17 strictly correlated dipoles in a dome-shaped dot with a Gaussian core

In the continuous plane, 17 dipoles have a density ρ that is the sum of a part ∝ exp(−r²), holding 0.5, and a part ∝ √(1 − r²/100) for r < 10, holding 16.5. Pairs at distance d repel with w = 1/d³. V is the least mean repulsion of any plan, a joint distribution of the 17 positions with density ρ.

Bounds on V are rounded outwards (lower ones down, upper ones up), and percentages come from the printed numbers unless stated otherwise.

A first bound uses only ∫r²ρ = 0.5·1 + 16.5·40 = 660.5. As Σ_{i<j} d² = 17Σ|r_i|² − |Σr_i|², the mean d² of the 136 pairs is at most (1/8)·660.5 = 82.5625, and since w is falling and convex in d², V is at least 136 times w at that d²: V ≥ 0.181.

Upper bounds. The mean number N(r) within r is 1, 2, … at r = 1.50, 2.48, 3.22, 3.83, 4.37, 4.87, 5.33, 5.77, 6.19, 6.60, 7.00, 7.41, 7.82, 8.24, 8.69, 9.20. Cut ρ into 1700 thin annuli of equal weight, deal them into 100 equally likely configurations, optimize each one's angles and rotate it at random. Placing dipoles at N(r) = t, 1 + t, 2 + t, … for 0 < t < 1 gives V ≤ 0.7381, the zigzag t, 2 − t, 2 + t, 4 − t, 4 + t, … gives 0.7189, and annealing the deal gives 0.7070 (10 s).

Lower bounds. Suppose w ≥ g = u(r) + u(r′) + Σ_{l≤L} K_l(r, r′) cos lθ at all radii and mutual angles θ, where each kernel K_l is positive semidefinite. Summed over all pairs and self-pairs, its term is a sum of squared multipole moments, which average at least those of ρ (zero for l > 0). So V ≥ 16∫ρu + ½∬ρρK₀ − ½Σ∫ρK_l(r, r). A semidefinite program finds g in 20 radial splines, and interval arithmetic checks it everywhere, lowering it slightly where needed. Gaps to the best plan are relative to its repulsion:
L | unknowns | V ≥ | gap | time | g at r = r′ = 6
0 | 210 | 0.2158 | 69% | 6 s | 0.000579
1 | 420 | 0.3982 | 44% | 8 s | 0.001617 + 0.001963 cos θ
2 | 630 | 0.5188 | 27% | 8 s | 0.003135 + 0.004810 cos θ + 0.002253 cos 2θ
3 | 840 | 0.6013 | 15% | 10 s | 0.004959 + 0.008047 cos θ + 0.004962 cos 2θ + 0.002063 cos 3θ
4 | 1050 | 0.6511 | 7.9% | 11 s | 0.006990 + 0.011718 cos θ + 0.007997 cos 2θ + 0.004487 cos 3θ + 0.001797 cos 4θ
6 | 1470 | 0.6957 | 1.6% | 14 s | 0.010296 + 0.017448 cos θ + 0.012876 cos 2θ + 0.008458 cos 3θ + 0.004894 cos 4θ + 0.002369 cos 5θ + 0.000789 cos 6θ
8 | 1890 | 0.7025 | 0.64% | 21 s | 0.011541 + 0.019562 cos θ + 0.014690 cos 2θ + 0.010027 cos 3θ + 0.006194 cos 4θ + 0.003404 cos 5θ + 0.001591 cos 6θ + 0.000570 cos 7θ + 0.000122 cos 8θ
12 | 2730 | 0.7029 | 0.58% | 42 s | 0.011562 + 0.019597 cos θ + 0.014710 cos 2θ + 0.010052 cos 3θ + 0.006219 cos 4θ + 0.003427 cos 5θ + 0.001611 cos 6θ + 0.000590 cos 7θ + 0.000137 cos 8θ + 0.000004 cos 9θ + 0.000010 cos 10θ + 0.000017 cos 11θ + 0.000014 cos 12θ

So 0.7029 ≤ V ≤ 0.7070. What follows is uncertified. In the best plan, multipole fluctuations account for 5% of the unrounded gap (l = 1), 7% (l = 2), 4% (l = 3), 5% (l = 4), 4% (l = 5), 4% (l = 6), 2% (l = 7) and 2% (l = 8). The rest is any other l, w − g on the plan's pairs, and discretization.

The bound's derivative approximates the Kantorovich potential v = δV/δρ; a trap −v would balance the repulsion. The last three columns are averages over the best plan, for a dipole at r and for the count within r:
r | N(r) | ρ | v − v(9.7) | outward force | distance to nearest neighbour | count's variance
0.54 | 0.20 | 0.20 | 0.240 | 0.023 | 3.0 | 0.2
1 | 0.56 | 0.14 | 0.225 | 0.037 | 2.9 | 0.2
2.8 | 2.40 | 0.076 | 0.151 | 0.032 | 3.2 | 0.4
3.9 | 4.12 | 0.073 | 0.121 | 0.023 | 3.5 | 0.8
4.8 | 5.86 | 0.069 | 0.102 | 0.022 | 3.8 | 0.1
5.6 | 7.62 | 0.065 | 0.0842 | 0.025 | 3.9 | 0.2
6.3 | 9.27 | 0.061 | 0.0670 | 0.025 | 4.0 | 0.7
7.1 | 11.24 | 0.055 | 0.0475 | 0.023 | 4.1 | 0.3
7.8 | 12.96 | 0.049 | 0.0318 | 0.021 | 4.2 | 0.6
8.5 | 14.59 | 0.042 | 0.0182 | 0.017 | 4.4 | 0.7
9.4 | 16.34 | 0.027 | 0.00403 | 0.014 | 4.6 | 0.2
9.7 | 16.76 | 0.019 | 0 | 0.014 | 4.5 | 0.2

How closely the rounded series for g follow w at r = r′ = 6:
θ | w | L = 1 | L = 2 | L = 4 | L = 12
15° | 0.260234 | 0.003513 | 0.009732 | 0.029306 | 0.054072
30° | 0.033379 | 0.003317 | 0.008427 | 0.020238 | 0.027654
45° | 0.010326 | 0.003005 | 0.006536 | 0.010306 | 0.010200
60° | 0.004630 | 0.002599 | 0.004414 | 0.003465 | 0.004409
75° | 0.002565 | 0.002125 | 0.002429 | 0.000823 | 0.002561
90° | 0.001637 | 0.001617 | 0.000882 | 0.000790 | 0.001601
105° | 0.001159 | 0.001109 | −0.000061 | 0.001103 | 0.001155
120° | 0.000891 | 0.000636 | −0.000397 | 0.000721 | 0.000890
150° | 0.000642 | −0.000083 | 0.000096 | −0.000058 | 0.000640
180° | 0.000579 | −0.000346 | 0.000578 | 0.000579 | 0.000576

Each program's dual is a relaxed pair distribution. In any plan 17 + 2⟨Σ_{i<j} cos lθ⟩ is a mean square, but these distributions need to keep it nonnegative only for l ≤ L:
l | L = 1 | L = 2 | L = 4 | L = 12 | plan
1 | 0.3 | 0.1 | 0.6 | 0.2 | 0.2
2 | −247 | 0.7 | 0.8 | 2.4 | 2.1
3 | 61 | −231 | 0.7 | 0.9 | 0.7
4 | 266 | 76 | 8 | 1.7 | 2.5
5 | −54 | 41 | −180 | 10 | 6
6 | −208 | 229 | 93 | 11 | 10